Four strictly correlated electrons in a row of two Gaussian dots

On a continuous line, the density ρ is a sum of normalized peaks, with weights 2 for exp(−x²) and 2 for exp(−0.25(x − 2)²). Pairs at distance d repel with w = 1/d. V is the least mean repulsion of any plan, a joint distribution of the four positions with density ρ.

Bounds on the repulsion are rounded outwards (lower ones down, upper ones up), but the terms of a sum to the nearest. Gaps come from the printed numbers.

Let N(x) be the mean number to the left of x. For falling, convex w, Seidl's plan is optimal (Colombo, De Pascale and Di Marino): draw t uniformly from (0, 1), and put the electrons where N(x) = t, t + 1, t + 2 and t + 3. It keeps the count in every interval as steady as whole numbers allow. Here the electrons' territories meet at x = −0.12, 0.67 and 2.01.

To bound its energy, cut t into K equal slices. Since w is convex, a pair's mean repulsion in a slice is at least w at its mean distance (Jensen), and at most the chord of w there, drawn across all distances that the positions' ranges allow (w at the least, if they are unbounded). For K = 5, with the chords from unrounded positions:
t | ranges of the positions | mean positions | repulsion ≥ | ≤
0 to 0.2 | −∞ to −0.98, −0.12 to 0.03, 0.67 to 0.86, 2.01 to 2.36 | −1.337, −0.043, 0.763, 2.182 | 0.773 + 0.476 + 0.284 + 1.241 + 0.449 + 0.705 ≥ 3.92 | 4.59
0.2 to 0.4 | −0.98 to −0.67, 0.03 to 0.18, 0.86 to 1.09, 2.36 to 2.74 | −0.81, 0.11, 0.98, 2.55 | 1.0870 + 0.5587 + 0.2976 + 1.1494 + 0.4098 + 0.6369 ≥ 4.13 | 4.31
0.4 to 0.6 | −0.67 to −0.46, 0.18 to 0.33, 1.09 to 1.37, 2.74 to 3.19 | −0.56, 0.26, 1.23, 2.96 | 1.220 + 0.559 + 0.284 + 1.031 + 0.370 + 0.578 ≥ 4.04 | 4.21
0.6 to 0.8 | −0.46 to −0.28, 0.33 to 0.49, 1.37 to 1.67, 3.19 to 3.81 | −0.366, 0.411, 1.517, 3.477 | 1.287 + 0.531 + 0.260 + 0.904 + 0.326 + 0.510 ≥ 3.81 | 3.98
0.8 to 1 | −0.28 to −0.12, 0.49 to 0.67, 1.67 to 2.01, 3.81 to ∞ | −0.198, 0.578, 1.840, 4.482 | 1.289 + 0.491 + 0.214 + 0.792 + 0.256 + 0.379 ≥ 3.42 | 3.81

Averaging over the slices, with the last upper bound standing for V in gap/V:
K | V ≥ | V ≤ | gap/V | time
1 | 3.75 | no bound | – | <0.01 s
2 | 3.83 | 5.90 | 53% | 0.01 s
5 | 3.864 | 4.180 | 8.1% | 0.02 s
20 | 3.8819 | 3.9094 | 0.71% | 0.08 s
100 | 3.88361 | 3.88608 | 0.064% | 0.3 s
500 | 3.88379 | 3.88410 | 0.0080% | 2 s

The dual certificate is the Kantorovich potential u, whose slope at x is the leftward force from the other electrons when one is at x. With u(−∞) = 0, uncertified and from unrounded positions:
x | ρ | N(x) | the others | u′ | u
−1.5 | 0.15 | 0.047 | −0.1, 0.7, 2.1 | 0.78 | 1.46
−1 | 0.47 | 0.191 | 0.0, 0.9, 2.3 | 1.33 | 1.98
−0.5 | 1.0 | 0.557 | 0.3, 1.3, 3.1 | 1.95 | 2.81
0 | 1.3 | 1.157 | −1.1, 0.8, 2.3 | 0.82 | 3.70
0.5 | 1.2 | 1.809 | −0.3, 1.7, 3.9 | −0.88 | 3.61
1 | 0.85 | 2.322 | −0.8, 0.1, 2.6 | −1.22 | 3.02
1.5 | 0.65 | 2.690 | −0.4, 0.4, 3.4 | −0.85 | 2.51
2 | 0.58 | 2.995 | −0.1, 0.7, 6.0 | −0.72 | 2.13
2.5 | 0.53 | 3.276 | −0.8, 0.1, 0.9 | −0.68 | 1.75
3 | 0.44 | 3.520 | −0.5, 0.3, 1.3 | −0.54 | 1.45
3.5 | 0.32 | 3.711 | −0.4, 0.4, 1.5 | −0.43 | 1.21
4 | 0.21 | 3.843 | −0.2, 0.5, 1.7 | −0.33 | 1.02
4.5 | 0.12 | 3.923 | −0.2, 0.6, 1.9 | −0.26 | 0.87
5 | 0.059 | 3.966 | −0.1, 0.6, 2.0 | −0.20 | 0.76
5.5 | 0.026 | 3.987 | −0.1, 0.7, 2.0 | −0.16 | 0.67

Moving the peaks, with their shapes fixed (K = 200):
centres | V ≥ | V ≤
0, 1 | 4.9040 | 4.9051
0, 1.5 | 4.4072 | 4.4084
0, 3 | 3.03131 | 3.03207
0, 4 | 2.52434 | 2.52502